Quantum free energy of a triangle of quartic wells at T = 1/2

With ħ and Boltzmann's constant 1, H = (p_x² + p_y² + p_z²)/2 + V on the whole of space, and V = (1/2)x² + (1/4)xy + (1/4)xz + (1/2)y² + (1/4)yz + (1/2)z² + x⁴ + y⁴ + z⁴. Bound F = −T ln Z, where Z = tr e^(−H/T).

Bounds are rounded outwards (lower ones down, upper ones up), and the gaps between them come from the printed numbers, unless stated otherwise.

Take a Gaussian state centred at 0 with covariances [13/50, 0, 0; 0, 13/50, 0; 0, 0, 13/50] in position and [20/19, 0, 0; 0, 20/19, 0; 0, 0, 20/19] in momentum. By Wick, ⟨x⁴⟩ ≈ 0.2028, ⟨y⁴⟩ ≈ 0.2028, ⟨z⁴⟩ ≈ 0.2028, ⟨x²⟩ ≈ 0.2600, ⟨xy⟩ = 0, ⟨xz⟩ = 0, ⟨y²⟩ ≈ 0.2600, ⟨yz⟩ = 0 and ⟨z²⟩ ≈ 0.2600, so ⟨H⟩ ≈ 1.57895 + 0.20280 + 0.20280 + 0.20280 + 0.13000 + 0.13000 + 0.13000 ≈ 2.57735. The covariances' product has eigenvalues (n + ½)² = 26/95, 26/95, 26/95, and those Bose occupations give the entropy S = Σ[(n + 1)ln(n + 1) − n ln n] ≈ 0.33176. Any state has ⟨H⟩ − TS ≥ F (Gibbs–Bogoliubov), so F ≤ 2.4115.

Oscillator states |n,m,l⟩ of frequencies 2, 2 and 2 have ⟨H⟩ = (3/8)n² + (3/8)m² + (3/8)l² + (13/8)n + (13/8)m + (13/8)l + 39/16, whose lowest values are 2.438, 4.438, 4.438, 4.438, 6.438, 6.438, 6.438. By Peierls's inequality their Boltzmann factors sum to at most Z, so all those with n, m, l ≤ 9 together give F ≤ 2.4102.

From below, V = (7/6)x² + (1/4)xy + (1/4)xz + (7/6)y² + (1/4)yz + (7/6)z² − 1/3 + P with P = (x² − 1/3)² + (y² − 1/3)² + (z² − 1/3)² ≥ 0. Dropping P lowers every level, and leaves a harmonic well with floor −1/3, Hessian [7/3, 1/4, 1/4; 1/4, 7/3, 1/4; 1/4, 1/4, 7/3] and ω² = 25/12, 25/12, 17/6. The floor plus Σ T ln(2 sinh(ω/2T)), about −0.33333 + 0.69300 + 0.69300 + 0.82407, gives F ≥ 1.8767.

Another split, picked for its gap in a larger basis, is V = (7/2)x² + (1/4)xy + (1/4)xz + (7/2)y² + (1/4)yz + (7/2)z² − 27/4 + P with P = (x² − 3/2)² + (y² − 3/2)² + (z² − 3/2)². Now keep P, and let Π project on the harmonic well's states of few quanta. The levels of ΠHΠ bound F from above. Replacing P by the smaller PΠ(ΠPΠ)⁻¹ΠP (Bazley–Fox) bounds it from below, and changes only finitely many harmonic levels, so the rest sum exactly. Gaps are relative to the estimated mean energy above V's minimum, Δ ≈ 2.53.
quanta | states | F ≥ | F ≤ | gap/Δ | time
1 | 4 | 1.350 | 2.557 | 48% | <0.01 s
2 | 10 | 2.318 | 2.397 | 3.1% | 0.01 s
3 | 20 | 2.366 | 2.389 | 0.91% | 0.02 s
4 | 35 | 2.3747 | 2.3789 | 0.17% | 0.03 s
6 | 84 | 2.37631 | 2.37666 | 0.014% | 0.07 s
8 | 165 | 2.376413 | 2.376451 | 0.0015% | 0.3 s
11 | 364 | 2.3764243 | 2.3764270 | 0.00011% | 1 s
14 | 680 | 2.3764249 | 2.3764251 | 7.9×10⁻⁶% | 4 s
With 20 states the first levels lie in [2.39, 2.42], [4.25, 4.31], [4.25, 4.31], [4.44, 4.50], [5.95, 6.40], [5.95, 6.40], [6.07, 6.55]. With the first split, 84 states would leave an unrounded gap of 0.21% of Δ. That split's harmonic bound beats the first row's lower bound.

These are the bounds on F over a range of temperatures, with each simple method's parameters chosen anew.
T | harmonic: F ≥ | 680 states | Gaussian: F ≤ | Peierls: F ≤
1 | 1.258 | [1.966, 1.967] | 2.038 | 2.034
1/2 | 1.876 | [2.376, 2.377] | 2.412 | 2.411
1/4 | 1.949 | [2.407, 2.408] | 2.438 | 2.438
1/8 | 1.951 | [2.408, 2.409] | 2.438 | 2.438